Rabi model with a Stark term: which of two sectors lies lower

A doublet (σz = ±1, σ₊ = σ₋† = |↑⟩⟨↓|) couples to an untruncated oscillator a. In units of a's quantum,
H = a†a + 0.1σz − 0.1σz a†a + 1.5(a + a†)(σ₊ + σ₋).
E₁ is the lowest energy among the states that H connects to |0,↓⟩ (no quanta), and E₂ the same for |0,↑⟩. Enclose E₂ − E₁.

Bounds are rounded outwards (lower ones down, upper ones up), and pivots are rounded down. Gaps come from the printed numbers.

First sector. aσ₊ annihilates |0,↓⟩, and a†σ₊ and a†σ₋ alternately generate |0,↓⟩, |1,↑⟩, |2,↓⟩, |3,↑⟩, |4,↓⟩, …. In this chain d(n) = ⟨n|H|n⟩ and β(n) = ⟨n−1|H|n⟩², counting sites from 0.
|2j,↓⟩: d(2j) = 2j − 0.1 + 0.1(2j) = 2.2j − 0.1, β(2j) = 2.25(2j).
|2j+1,↑⟩: d(2j+1) = (2j+1) + 0.1 − 0.1(2j+1) = 1.8j + 1, β(2j+1) = 2.25(2j+1).
Thus d = −0.1, 1, 2.1, 2.8, 4.3, 4.6, 6.5, 6.4, … and β = 0, 2.25, 4.5, 6.75, 9, 11.25, 13.5, 15.75, ….

Second sector. aσ₋ annihilates |0,↑⟩, and a†σ₋ and a†σ₊ alternately generate |0,↑⟩, |1,↓⟩, |2,↑⟩, |3,↓⟩, |4,↑⟩, ….
|2j,↑⟩: d(2j) = 2j + 0.1 − 0.1(2j) = 1.8j + 0.1, β(2j) = 2.25(2j).
|2j+1,↓⟩: d(2j+1) = (2j+1) − 0.1 + 0.1(2j+1) = 2.2j + 1, β(2j+1) = 2.25(2j+1).
Thus d = 0.1, 1, 1.9, 3.2, 3.7, 5.4, 5.5, 7.6, … and β = 0, 2.25, 4.5, 6.75, 9, 11.25, 13.5, 15.75, ….

In the first sector, ψ = (133, −192, 200, −179, 128, −91, 53, −32, 16, −8, 4, −1) has Σψ² = 155429 and Σdψ² = −1768.9 + 36864 + 84000 + 89714.8 + 70451.2 + 38092.6 + 18258.5 + 6553.6 + 2227.2 + 524.8 + 174.4 + 10 = 345102.2, and the links subtract 2(Σ|ψ(n−1)ψ(n)|√β(n)) ≥ 695899, so ⟨H⟩ ≤ (345102.2 − 695899)/155429 ≤ −2.2569. For any weight q > 0, a link can lower the energy by at most qψ(n)² + (β/q)ψ(n−1)², by a completed square. So H ≥ diag R, with R(n) = d(n) − q(n) − β(n+1)/q(n+1) and q(0) = 0. In the second sector, q(2j) = 0.75(2j) and q(2j+1) = 0.75(2j+1) give
R(2j) = 1.8j + 0.1 − 0.75(2j) − 3 = 0.3j − 2.9,
R(2j+1) = 2.2j + 1 − 0.75(2j+1) − 3 = 0.7j − 2.75.
Beyond site 11, R(n) ≥ R(12) = −1.1 ≥ x = −2.25, so there the pivots of H − x, eliminated inwards by p(n) = d(n) − x − β(n+1)/p(n+1), are at least q(n). From q(12) = 9, rounding down:
p(11): 14.25 − 27/9 → 11.25
p(10): 11.35 − 24.75/11.25 → 9.15
p(9): 12.05 − 22.5/9.15 → 9.5909
p(8): 9.55 − 20.25/9.5909 → 7.4386
p(7): 9.85 − 18/7.4386 → 7.4301
p(6): 7.75 − 15.75/7.4301 → 5.6302
p(5): 7.65 − 13.5/5.6302 → 5.2522
p(4): 5.95 − 11.25/5.2522 → 3.808
p(3): 5.45 − 9/3.808 → 3.0865
p(2): 4.15 − 6.75/3.0865 → 1.963
p(1): 3.25 − 4.5/1.963 → 0.9575
p(0): 2.35 − 2.25/0.9575 → 0.0001
All are positive, so E₂ ≥ −2.25 > −2.2569 ≥ E₁.

Conversely, for E₂, ψ = (118, −185, 200, −168, 133, −85, 55, −29, 17, −8, 4, −1) has Σψ² = 145523 and Σdψ² = 1392.4 + 34225 + 76000 + 90316.8 + 65449.3 + 39015 + 16637.5 + 6391.6 + 2109.7 + 627.2 + 145.6 + 12 = 332322.1, and the links subtract 2(Σ|ψ(n−1)ψ(n)|√β(n)) ≥ 659723, so ⟨H⟩ ≤ (332322.1 − 659723)/145523 ≤ −2.2498. For E₁, q(2j) = 0.75(2j) and q(2j+1) = 0.75(2j+1) give
R(2j) = 2.2j − 0.1 − 0.75(2j) − 3 = 0.7j − 3.1,
R(2j+1) = 1.8j + 1 − 0.75(2j+1) − 3 = 0.3j − 2.75.
Beyond site 11, R(n) ≥ R(13) = −0.95 ≥ x = −2.2572, and from q(12) = 9:
p(11): 12.2572 − 27/9 → 9.2572
p(10): 13.1572 − 24.75/9.2572 → 10.4836
p(9): 10.4572 − 22.5/10.4836 → 8.3109
p(8): 10.9572 − 20.25/8.3109 → 8.5206
p(7): 8.6572 − 18/8.5206 → 6.5446
p(6): 8.7572 − 15.75/6.5446 → 6.3506
p(5): 6.8572 − 13.5/6.3506 → 4.7314
p(4): 6.5572 − 11.25/4.7314 → 4.1794
p(3): 5.0572 − 9/4.1794 → 2.9037
p(2): 4.3572 − 6.75/2.9037 → 2.0325
p(1): 3.2572 − 4.5/2.0325 → 1.0431
p(0): 2.1572 − 2.25/1.0431 → 0.0001
Hence 0.0069 ≤ E₂ − E₁ ≤ −2.2498 + 2.2572 = 0.0074.

With more digits, and the two gaps' sum relative to the splitting of about 0.00717:
last site kept | E₁ | E₂ | both gaps/splitting | decided | time
1 | [−2.83, −1.14] | [−2.79, −1.01] | 484 | no | 5 ms
3 | [−2.53, −1.94] | [−2.44, −1.91] | 156 | no | 6 ms
6 | [−2.270, −2.230] | [−2.275, −2.222] | 13 | no | 7 ms
10 | [−2.25715, −2.25692] | [−2.25004, −2.24974] | 0.074 | yes | 6 ms
14 | [−2.25709329, −2.25709301] | [−2.24992104, −2.24992068] | 8.9e-5 | yes | 6 ms
So 0.00717197 ≤ E₂ − E₁ ≤ 0.00717261 from the last row, against 0.2 without the coupling. The last row's upper states have ⟨a†a⟩ ≈ 2.23 and ⟨σz⟩ ≈ 0.005, against ⟨a†a⟩ ≈ 2.29 and ⟨σz⟩ ≈ 0.029 (uncertified).

With the couplings scaled by λ:
λ | E₂ − E₁
0.25 | [0.171, 0.172]
0.5 | [0.101, 0.102]
0.75 | [0.0359, 0.0360]
1 | [0.00717, 0.00718]
1.25 | [0.000784, 0.000785]
1.5 | [0.0000471, 0.0000472]
2 | [0.0000000284, 0.0000000292]